The 0–0 Franck–Condon factor for ⁹Be¹⁹F → ⁹Be¹⁹F⁺

In the photoionization of ⁹Be¹⁹F, each electronic state has a vibrational Hamiltonian H = −B d²/dρ² + V on ρ = r/rₑ > 0, where r is the bond length and z = 1 − 1/ρ. In cm⁻¹, for the reduced mass 6.1126 u, without rotation or electron spin:

⁹Be¹⁹F (²Σ⁺): rₑ = 1.375 Å, B = 1.459, V = 259600z² − 183000z³ − 103000z⁴ − 3000z⁵ + 1200000z⁶, fitted to CCSD(T)/def2-TZVPP energies from 1.15 to 1.80 Å.
⁹Be¹⁹F⁺ (¹Σ⁺): rₑ = 1.327 Å, B = 1.566, V = 321200z² − 185000z³ − 193000z⁴ − 144000z⁵ + 2100000z⁶, fitted to CCSD(T)/def2-TZVPP energies from 1.11 to 1.70 Å.

Outside those ranges each V is only made to keep a single well. These rounded numbers define the problem. Use energy bounds to enclose q, the squared overlap in r of the two exact ground states. All claims are about this model, not about experiment.

Bounds, including any figure marked "at least", are rounded outwards (lower ones down, upper ones up), with Eckart's ε − L and α rounded up, and β − L down. Percentages, ratios and ⟨V⟩ (as ε less the kinetic energy) come from the printed numbers, but ε − L for several functions does not.

If a trial state has energy ε, and L ≤ E₀ and ε < β ≤ E₁, then Eckart's inequality limits its angle α from the ground state: sin²α ≤ (ε − L)/(β − L), in radians. A better L is Temple's, ε − σ²/(β − ε), where σ² is the energy variance. Kratzer's potential D(z − η)² supplies a first L, and β, through its levels D(1 − η)²(1 − g/n²), with g = D/B and n = v + ½ + √(g + ¼).

For ⁹Be¹⁹F, V ≥ 200250(z − 0.0002)² − 0.1 (g = 137250) gives L = 539.4, and V ≥ 200000z² gives β = 1611. The state ρ^421.53 exp(−420ρ) has kinetic energy 1.459·420²/842.06 = 305.640 and ⟨V⟩ ≈ 307.737, so ε ≤ 613.377. Then sin²α ≤ 74.0/1071, and α ≤ 0.266. Its energy variance is 336.7, so Temple's bound is L = 613.039, which gives sin²α ≤ 0.338/997.9 and α ≤ 0.0185. On a grid, uncertified, α = 0.0050.

For ⁹Be¹⁹F⁺, V ≥ 258400(z − 0.0002)² − 0.1 (g = 165010) gives L = 634.9, and V ≥ 259000(z − 0.0007)² − 1 gives β = 1896. The state ρ^452.43 exp(−451ρ) has kinetic energy 1.566·451²/903.86 = 352.406 and ⟨V⟩ ≈ 354.629, so ε ≤ 707.035. Then sin²α ≤ 72.2/1261, and α ≤ 0.242. Its energy variance is 281.1, so Temple's bound is L = 706.798, which gives sin²α ≤ 0.237/1189 and α ≤ 0.0142. On a grid, uncertified, α = 0.0040.

In r the trial states decay as exp(−305.45455r) and exp(−339.86436r), and peak at 1.3800 and 1.3312 Å. With I(n, k) = Γ(n)/kⁿ their overlap is

I(874.96, 645.31891)/√(I(844.06, 610.9091)·I(905.86, 679.72872)) ≈ 0.86721 ≈ cos 0.52123.

Angles between states obey the triangle inequality, so with Temple's bounds the exact states are 0.52123 ± 0.0327 apart, and 0.723 ≤ q ≤ 0.780. The table's later rows mix in neighbouring powers of ρ, equally on both sides, and θ is the angle between the two trial states.

functions | L from | ε − L of ⁹Be¹⁹F | α of ⁹Be¹⁹F | ε − L of ⁹Be¹⁹F⁺ | α of ⁹Be¹⁹F⁺ | θ | q | width/0.752689 | time
1 | Kratzer | 74.0 | 0.266 | 72.2 | 0.242 | 0.5212 | [0.26, 1.00] | 98% | –
1 | Temple | 0.338 | 0.0185 | 0.237 | 0.0142 | 0.52123 | [0.723, 0.780] | 7.6% | 7 ms
3 | Temple | 0.336 | 0.0184 | 0.235 | 0.0141 | 0.52119 | [0.723, 0.780] | 7.6% | 8 ms
5 | Temple | 0.000124 | 0.000353 | 3.95×10⁻⁵ | 0.000183 | 0.5204965 | [0.75221, 0.75315] | 0.12% | 20 ms
7 | Temple | 4.07×10⁻⁶ | 6.39×10⁻⁵ | 2.95×10⁻⁶ | 4.99×10⁻⁵ | 0.5204956 | [0.75258, 0.75279] | 0.028% | 20 ms
9 | Temple | 2.88×10⁻⁸ | 5.38×10⁻⁶ | 2.72×10⁻⁹ | 1.52×10⁻⁶ | 0.520495540 | [0.752676, 0.752689] | 0.0017% | 30 ms

Three functions gain almost nothing over one. From 1 to 9 functions the sum of Temple's two gaps shrinks 1.8×10⁷-fold, but that of the angles, which go as their square roots, only 4700-fold. In the last row ⁹Be¹⁹F contributes 78% of the total. Harmonic states exp(−a(r − rₑ)²/2), with a₁ = 223.110 and a₂ = 257.188 Å⁻² and centres 0.048 Å apart, would give q = [2√(a₁a₂)/(a₁ + a₂)]·exp(−0.048²a₁a₂/(a₁ + a₂)) ≈ 0.75746, too high by at least 0.0047. Since q > ½, no other level of ⁹Be¹⁹F⁺ can take a larger share than v = 0. The nine functions put the zero-point energies in [613.28613, 613.28614] and [706.96857, 706.96858], so it changes by an amount in [93.68243, 93.68245] cm⁻¹.

Gaps and ratios use the printed bounds unless stated. Intermediate decimals and uncertified values are each rounded from full precision.